Klein–Gordon levels of a spinless particle in the Tietz potential, from both sides

In the continuum in two dimensions (ħ = c = 1, unit mass), (E − V)²ψ = (1 − ∇²)ψ with V = −1.2/(r(1 + 0.02r)²). The less singular solution is taken at r = 0. Bound the lowest positive E for |m| = 2, |m| = 3 and |m| = 4. Errors are relative to the binding energy 1 − E.

Bounds are rounded outwards (lower ones down, upper ones up). Errors come from the printed numbers.

In each sector, and for any φ(r), completing a square gives 1 − ∇² ≥ M = 1 + φ′ + (2|m| + 1)φ/r − φ². A solution needs (E − V)² ≥ M somewhere, and V ≤ 0, so E ≥ inf L with L = V + √M. From above, a trial energy E < 1 is at or above the level once ⟨(E − V)²⟩ ≥ 1 + ⟨p²⟩ in some state, so any reduced radial function u gives E ≤ ⟨V⟩ + √(1 + ⟨p²⟩ − ⟨V²⟩ + ⟨V⟩²). From a simple start, and with coefficients from convex optimization, each step adds the term that does best and can be rounded and proved in interval arithmetic, with near ties going to the shorter formula. A few of the others, picked by rank, are compared with it, using unrounded and uncertified optima. The tables give L at a few radii, the lower bound's error, and the time to round and prove it. Errors are measured from the middle of a validated node count's interval.

Take |m| = 2. As V ≥ −1.2/r, N = ½ + √(4 − 1.44) ≈ 2.10000 gives E ≥ N/√(N² + 1.44) ≥ 0.8682 (46%).
1. With φ = 0.6/r + 0.429, M = 2.04/r² + 1.6302/r + 0.815959 and L ≥ 0.9033, tightest at r ≈ 3.0 and ∞.
2. Adding 1/(20 + r) removes 92% of the error. That gain would be 96% as large with e^(−0.05r) and 43% with r/(2 + r). With φ = 0.4/r + 0.415 + 1.7/(20 + r), M = 1.44/r² + 1.743/r + 0.827775 + 7.14/(r(20 + r)) − 1.411/(20 + r) − 4.59/(20 + r)² and L ≥ 0.90945, tightest at r ≈ 4.4.
3. Adding e^(−0.1r) removes 98% of the error. That gain would be 99.7% as large with r e^(−0.05r) and 70% with 1/√r. With φ = 0.4/r + 0.394 + 3.01/(20 + r) − 0.05157e^(−0.1r), M = 1.44/r² + 1.6548/r + 0.844764 − 0.216594e^(−0.1r)/r + 0.04579416e^(−0.1r) − 0.0026594649e^(−0.2r) + 12.642/(r(20 + r)) − 2.37188/(20 + r) + 0.3104514e^(−0.1r)/(20 + r) − 12.0701/(20 + r)² and L ≥ 0.9099471, tightest at r ≈ 3.0 and 7.7.
A node count gives 0.90995519 < E < 0.90995520.
step | L(1) | L(2.8) | L(4.8) | L(7.6) | L(10) | error | time
1 | 0.9647 | 0.9035 | 0.9073 | 0.9134 | 0.9164 | 7.4% | 60 ms
2 | 0.91376 | 0.90992 | 0.90947 | 0.91007 | 0.91072 | 0.56% | 0.1 s
3 | 0.910066 | 0.9099475 | 0.9099522 | 0.9099472 | 0.9099621 | 0.0090% | 0.2 s
u = r^(5/2) e^(−0.57r) has ⟨p²⟩ = 0.3249, ⟨V⟩ ≈ −0.23212 and ⟨V²⟩ ≈ 0.07207, so the root is about 1.14311 and E ≤ 0.9110 (1.2%). u = r^2.08 e^(−0.478r) has ⟨p²⟩ ≈ 0.33302044, ⟨V⟩ ≈ −0.23441418 and ⟨V²⟩ ≈ 0.07838407, so the root is about 1.14437161 and E ≤ 0.9099575 (0.0026%). The Schrödinger level, near 0.92515 with its rest mass, is too high by about 17%.

Take |m| = 3. As V ≥ −1.2/r, N = ½ + √(9 − 1.44) ≈ 3.24955 gives E ≥ N/√(N² + 1.44) ≥ 0.9380 (139%).
1. With φ = 1/r + 0.24, M = 5/r² + 1.2/r + 0.9424 and L ≥ 0.9704, tightest at r ≈ 7.9 and ∞.
2. Adding 1/(50 + r) removes 99.8% of the error. That gain would be 99.6% as large with e^(−0.02r). With φ = 0.255/r + 0.2027 + 6.8875/(50 + r), M = 1.464975/r² + 1.315523/r + 0.95891271 + 44.699875/(r(50 + r)) − 2.7921925/(50 + r) − 54.32515625/(50 + r)² and L ≥ 0.9740125, tightest at r ≈ 5.9 and 14.
3. Adding r e^(−0.05r) removes 93% of the error. That gain would be 99.6% as large with r/(400 + r²). With φ = 0.25046/r + 0.2069 + 6.7547/(50 + r) − 0.0002535r e^(−0.05r), φ′ + 7φ/r = 1.50276/r² + 1.4483/r + 13.5094(175 + 3r)/(r(50 + r)²) + 0.000012675(r − 160)e^(−0.05r) and L ≥ 0.97401835, tightest at r ≈ 7.1 and 16.
A node count gives 0.974018804 < E < 0.974018805.
step | L(4) | L(7.3) | L(11) | L(16) | L(30) | error | time
1 | 0.9898 | 0.9706 | 0.9721 | 0.9753 | 0.9783 | 14% | 50 ms
2 | 0.9740420 | 0.9740147 | 0.9740151 | 0.9740142 | 0.974135 | 0.024% | 0.1 s
3 | 0.97402061 | 0.97401836 | 0.97401859 | 0.97401836 | 0.9740361 | 0.0017% | 0.3 s
u = r^(7/2) e^(−0.34r) has ⟨p²⟩ = 0.1156, ⟨V⟩ ≈ −0.081124 and ⟨V²⟩ ≈ 0.008569, so the root is about 1.055278 and E ≤ 0.97416 (0.54%). u = r^3.09 e^(−0.299r) has ⟨p²⟩ ≈ 0.11500335, ⟨V⟩ ≈ −0.08082712 and ⟨V²⟩ ≈ 0.00882404, so the root is about 1.05485181 and E ≤ 0.9740247 (0.023%).

Take |m| = 4. As V ≥ −1.2/r, N = ½ + √(16 − 1.44) ≈ 4.31576 gives E ≥ N/√(N² + 1.44) ≥ 0.9634 (449%).
1. With φ = 2/r + 0.129, M = 12/r² + 0.645/r + 0.983359 and L ≥ 0.99161, tightest at r ≈ 17 and ∞.
2. Adding 1/(50 + r) removes 99.7% of the error. That gain would be 99% as large with r/(100 + r). With φ = 0.205/r + 0.0965 + 8.1332/(50 + r), M = 1.597975/r² + 0.828935/r + 0.99068775 + 69.864188/(r(50 + r)) − 1.5697076/(50 + r) − 74.28214224/(50 + r)² and L ≥ 0.9933226, tightest at r ≈ 12 and 27.
3. Adding e^(−0.01r) removes 99% of the error. That gain would be 96% as large with r/√(10000 + r²). With φ = 0.184244/r + 0.1012 + 9.511/(50 + r) − 0.0285285e^(−0.01r), φ′ + 9φ/r = 1.473952/r² + 0.9108/r + 19.022(225 + 4r)/(r(50 + r)²) + 0.000285285(r − 900)e^(−0.01r)/r and L ≥ 0.993327489, tightest at r ≈ 15 and 30.
A node count gives 0.9933275530 < E < 0.9933275531.
step | L(9) | L(15) | L(22) | L(32) | L(50) | error | time
1 | 1.00113 | 0.99175 | 0.99226 | 0.99365 | 0.99453 | 26% | 50 ms
2 | 0.9933455 | 0.9933245 | 0.9933245 | 0.9933247 | 0.9933764 | 0.074% | 0.1 s
3 | 0.993328169 | 0.993327493 | 0.993327520 | 0.993327492 | 0.993328038 | 0.00096% | 0.3 s
u = r^(9/2) e^(−0.22r) has ⟨p²⟩ = 0.0484, ⟨V⟩ ≈ −0.0303458 and ⟨V²⟩ ≈ 0.0012154, so the root is about 1.0237702 and E ≤ 0.993425 (1.5%). u = r^3.75 e^(−0.182r) has ⟨p²⟩ ≈ 0.04790240, ⟨V⟩ ≈ −0.03015795 and ⟨V²⟩ ≈ 0.00127056, so the root is about 1.02349467 and E ≤ 0.9933368 (0.14%).

Without the node counts, the best bounds above put the steps from one of these levels to the next between 0.064060 and 0.064078, and between 0.019302 and 0.019319.